Proving the ground-state spin of an eight-site piece of the square lattice as a site energy varies

The sites, with one orbital each, lie on a square grid:

 1   2   3
 4   5   6   7
     8

The nine nearest-neighbour bonds are 1–2–3, 4–5–6–7, 1–4, 2–5, 3–6 and 5–8. The Hamiltonian is H = −Σ tᵢⱼhᵢⱼ + U Σ nᵢ↑nᵢ↓, where hᵢⱼ = Σσ (c†ᵢσ cⱼσ + h.c.) hops along a bond. The hopping tᵢⱼ is −0.2 on the diagonals 1–5, 2–4, 2–6, 3–5, 3–7, 4–8 and 6–8, and 1 on the other bonds, with U = 6.

Let H(λ) be this Hamiltonian with the energy of site 3 lowered by λ. E(S) is the finite model's lowest energy with four electrons and total spin S. Which spin is lowest at each point of 0 ≤ λ ≤ 2?

Lower bounds are rounded down, intervals where the spin is proved are rounded inwards, and those that contain a crossing outwards. Percentages come from the printed intervals.

Values on a grid prove nothing in between, but each E is a minimum of functions linear in λ, and so is concave. It therefore lies above the chord through any two lower bounds, between their points, and below the straight line ⟨H(λ)⟩ of any one trial state, whose slope is that state's occupation of the shifted sites, with a minus sign. The lower bounds below come from verified Cholesky factorizations (the numbers of multiplets are 336 for S = 0 and 378 for S = 1; 0.4 s in all), and the lines from the lowest state at each point, rounded upwards.

λ | E(0) ≥ | line above E(0) | E(1) ≥ | line above E(1) | other spins ≥
0 | −5.4411 | −5.441 − 0.5104λ | −5.4691 | −5.469 − 0.494λ | −5.0634
0.3 | −5.6255 | −5.4205 − 0.683λ | −5.6408 | −5.4492 − 0.6384λ | −5.2270
0.5 | −5.7676 | −5.3996 − 0.7358λ | −5.7748 | −5.4256 − 0.6982λ | −5.3483
0.7 | −5.9191 | −5.3752 − 0.7767λ | −5.9191 | −5.3993 − 0.7424λ | −5.4786
0.72 | −5.9346 | −5.3726 − 0.7804λ | −5.9340 | −5.3966 − 0.7462λ | −5.4920
1 | −6.1597 | −5.3342 − 0.8254λ | −6.1498 | −5.3568 − 0.7928λ | −5.6888
1.42 | −6.5175 | −5.2739 − 0.8757λ | −6.4942 | −5.2949 − 0.8445λ | −6.0079
2 | −7.0403 | −5.1925 − 0.9238λ | −6.9995 | −5.2103 − 0.8945λ | −6.4837

The lines above E(0) from λ = 1.42 and 2 meet at λ ≈ 1.69231, at a height of −6.7559. The nearest rival chord, under E(1), is at −6.7314 there and clears both ends too, so S = 0 on that whole interval. Between λ = 0.5 and 0.7, the chord under E(0) minus the line −5.4256 − 0.6982λ above E(1) goes from 0.0071 to −0.00476, which gives S = 1 from 0.5 up to 0.619. The points were chosen one at a time, each near the middle of a long stretch that was still open. Using every interval's chords and the lines from its two ends, they decide this much:

point added | proved | share of the range left open
0 and 2 | S = 1 on (0, 0.09); S = 0 on (1.75, 2) | 83%
1 | S = 1 on (0, 0.12); S = 0 on (0.94, 1.4) and (1.46, 2) | 44%
0.5 | S = 1 on (0, 0.17) and (0.35, 0.58); S = 0 on (0.88, 1.4) and (1.46, 2) | 27%
0.7 | S = 1 on (0, 0.17) and (0.35, 0.69); S = 0 on (0.73, 1.4) and (1.46, 2) | 14%
0.3 | S = 1 on (0, 0.69); S = 0 on (0.73, 1.4) and (1.46, 2) | 5.0%
1.42 | S = 1 on (0, 0.69); S = 0 on (0.73, 2) | 2.0%
0.72 | S = 1 on (0, 0.692); S = 0 on (0.707, 2) | 0.75%

The triplet and the singlet cross somewhere in 0.692 ≤ λ ≤ 0.707. At λ = 0.7 their lines' slopes are −0.7424 and −0.7767, so raising λ favours the singlet.